Delsarte–Yudin and Cohn–Woo three-point bounds for 15 axes on ℝP⁸ with the Coulomb repulsion 1/r

N = 15 undirected axes in ℝ⁹ act as classical particles. Two at an angle θ have the distance r = sin θ. The energy E sums 1/r over all 105 pairs, and E₀ is its minimum.

Bounds are rounded outwards (lower ones down, upper ones up). The percentages that pairs and triples leave or close come from the printed bounds.

With t = cos²θ, a pair has f(t) = 1/(1 − t)^(1/2). The zonal polynomials of ℝP⁸ are P₁ = (9t − 1)/8, P₂ = (143t² − 66t + 3)/80, P₃ = (221t³ − 195t² + 39t − 1)/64, P₄ = (969t⁴ − 1292t³ + 510t² − 60t + 1)/128, … By the addition theorem, each structure factor S_k = 1 + (2/15) Σ_pairs P_k(t) is a sum of squares. For h = Σ c_k P_k,
E = 112.5 c₀ − 7.5 h(1) + Σ_pairs (f − h) + 7.5 Σ_(k≥1) c_k S_k,
so E₀ ≥ 112.5 c₀ − 7.5 h(1) if h ≤ f and c₁, c₂, … ≥ 0.

Where should h touch f? The uniform moments are ⟨t^j⟩ = 1/9, 1/33, … If S₁ to S_m vanished, a particle's 14 partners would have Σ t^j = 15⟨t^j⟩ − 1 = 2/3, −6/11, … up to j = m. Rule m, the Gauss or Radau quadrature for these sums, puts w partners at each root t of a polynomial. As f's derivatives are nonnegative, its Hermite interpolant there is an h ≤ f. Each has c_k ≥ 0, and proves E₀ ≥ 7.5 Σ w f. The last column is the rule's own 1 + Σ w P_(m+1)(t), which no real configuration can make negative. All entries are calculated from the unrounded t and w.
m | polynomial | t (w) | f(t) | lower bound | S_(m+1)
1 | 21t − 1 | 1/21 (14) | 1.025 | 107.5929 | 1.0
At m = 2, the rule has a root outside (0, 1). Rule 1 has S₃ = 1.1, S₄ = 0.91, S₅ = 1.1, S₆ = 0.96, S₇ = 1.0, and nothing negative up to k = 12, so by duality those degrees add nothing.

The tangent at t = 0.05 is, to 6 decimals,
h = 1.025978 + 0.539989(t − 0.05)
= 0.998979 + 0.539989t
= 1.058978 + 0.47999 P₁.
Here f − h = (t − 0.05)² f⁽²⁾(ξ)/2 ≥ 0, h(1) = 1.538968 and E₀ ≥ 107.592.

Rule 1 needs equiangular axes with Σ_z (x·z)(z·y) = (5/3) x·y. Among the 13 triangles on a pair, positive minus negative products of cosines would number (−1/3)/√t = −1.5275, so 5.736 would be positive, which isn't an integer. About one particle, each of its partners would see others at azimuthal cosines 0.179 (×5.736), −0.279 (×7.264), so (from the unrounded values) their structure factors on S⁷ would start 0, 0, 1.25, 1, 0.97, 1.14.

For three distinct particles x, y, z let u = x·y, v = x·z, p = y·z − uv and q = (1 − u²)(1 − v²). The zonal polynomials of the azimuths about x become Q₀ = 1, Q₁ = p, Q₂ = (8p² − q)/7, Q₃ = (10p³ − 3pq)/7, Q₄ = (40p⁴ − 20p²q + q²)/21, Q₅ = (56p⁵ − 40p³q + 5pq²)/21, … Averaged over triples, for i, j of the parity of k, M_k[i, j] = 13⟨u^i v^j Q_k⟩ + ⟨u^(i+j) (1 − u²)^k⟩ is positive semidefinite, by the same addition theorem, and the Gram determinant requires q ≥ p². A semidefinite program adds this up to total degree D, and interval arithmetic verifies its bound (D = 20 lost precision and is left out).
D | moments | nearest shells t (w) with w > 0.06, uncertified | lower bound | seconds
8 | 14 | 0.05 (14) | no gain | 0.3
12 | 33 | 0.05 (14) | no gain | 0.8
16 | 63 | 0.05 (14) | no gain | 1.8

The best of 1000 numerical descents has, numerically, the same distances around every particle. Its pairs lie at t = 1/36 (×45), 1/16 (×60), where f = 1.014, 1.033. Its verified energy gives 107.5929 ≤ E₀ ≤ 107.6061. Random positions average 112.748, so the correlation energy (the amount that the upper bound saves) is 5.142. Pairs alone leave 0.26% of the correlation energy. Triples close 0% of that at D = 8, 0% at D = 12 and 0% at D = 16, leaving 0.26%.